Two strictly correlated electrons in a double dot

In continuous three-dimensional space, the density ρ is a sum of normalized Gaussians ∝ exp(−a|r − R|²) with centres R on the z axis: weight 1.1 with a = 1 at z = 0 and weight 0.9 with a = 1 at z = 2.5. At distance d the two electrons repel with 1/d. V is the least mean repulsion of any plan, a joint distribution of their positions with density ρ.

Bounds on V are rounded outwards (lower ones down, upper ones up). Percentages come from the printed numbers.

Let s be the distance from the z axis. Each electron has ⟨z⟩ = 1.125, a variance of 2.047 in z, and ⟨s²⟩ = 1.000. The mean d² is at most 4(2.047 + 1.000), which would need a fixed centre of mass. As 1/d is falling and convex in d², V ≥ 0.2864, which misses by 7.1% of V (in percentages, the best upper bound below stands for V). Independent electrons would repel by 0.598 (uncertified).

Putting them on opposite sides of the axis keeps ρ and maximizes d² = (z − z′)² + (s + s′)², which leaves a transport problem in the half-plane of (z, s). On a mesh, a plan that pairs cells gives an upper bound. A bilinear Kantorovich potential with u(r) + u(r′) ≤ 1/d everywhere gives V ≥ ∫ρu. Both allow for the curvature of 1/d, at most 2/d³, inside the cells, and for the density beyond the mesh.
cells | V ≥ | V ≤ | gap/V | time
18×6 | 0.279 | 0.313 | 11% | 0.2 s
30×10 | 0.3013 | 0.3095 | 2.7% | 0.4 s
48×16 | 0.30646 | 0.30864 | 0.71% | 2 s
72×24 | 0.30754 | 0.30836 | 0.27% | 17 s
108×36 | 0.30789 | 0.30823 | 0.11% | 150 s

Moving the dots, with their shapes fixed (72×24 cells):
centres | V ≥ | V ≤
0, 0.625 | 0.4293 | 0.4309
0, 1.25 | 0.3945 | 0.3959
0, 3.75 | 0.2393 | 0.2400

The rest is uncertified, from the finest mesh. For an electron at a given z, the table has the density per unit length, the mean number to its left, its partner's mean position and distance, u on and off the axis, and half the Hartree potential on the axis, which an independent partner would give. Only the potentials' slopes are comparable.
z | per length | number to the left | partner's z | distance | u, s = 0 | u, s = 0.9 | ½v_H
−1 | 0.23 | 0.09 | 1.9 | 3.3 | 0.123 | 0.105 | 0.59
−0.5 | 0.48 | 0.26 | 2.3 | 3.3 | 0.168 | 0.147 | 0.72
0 | 0.62 | 0.55 | 2.5 | 3.2 | 0.212 | 0.186 | 0.80
0.5 | 0.49 | 0.84 | 2.6 | 3.2 | 0.254 | 0.221 | 0.80
1 | 0.28 | 1.03 | 0.7 | 3.2 | 0.291 | 0.235 | 0.75
1.5 | 0.25 | 1.15 | −0.5 | 3.1 | 0.253 | 0.210 | 0.73
2 | 0.41 | 1.31 | −0.4 | 3.2 | 0.207 | 0.176 | 0.74
2.5 | 0.51 | 1.55 | −0.2 | 3.3 | 0.162 | 0.137 | 0.73
3 | 0.40 | 1.78 | 0.1 | 3.3 | 0.117 | 0.098 | 0.65
3.5 | 0.19 | 1.93 | 0.4 | 3.4 | 0.073 | 0.058 | 0.54

The plan has a correlation coefficient of −0.69 along the axis and −0.84 across it. Its mean d² is 10.599, against the limit of 12.2, and d has mean 3.2521 and spread 0.15. With 1.09 electrons below z = 1.25, both lie on one side of it with probability 0.09; the least possible is 0.09, and independence gives 0.50.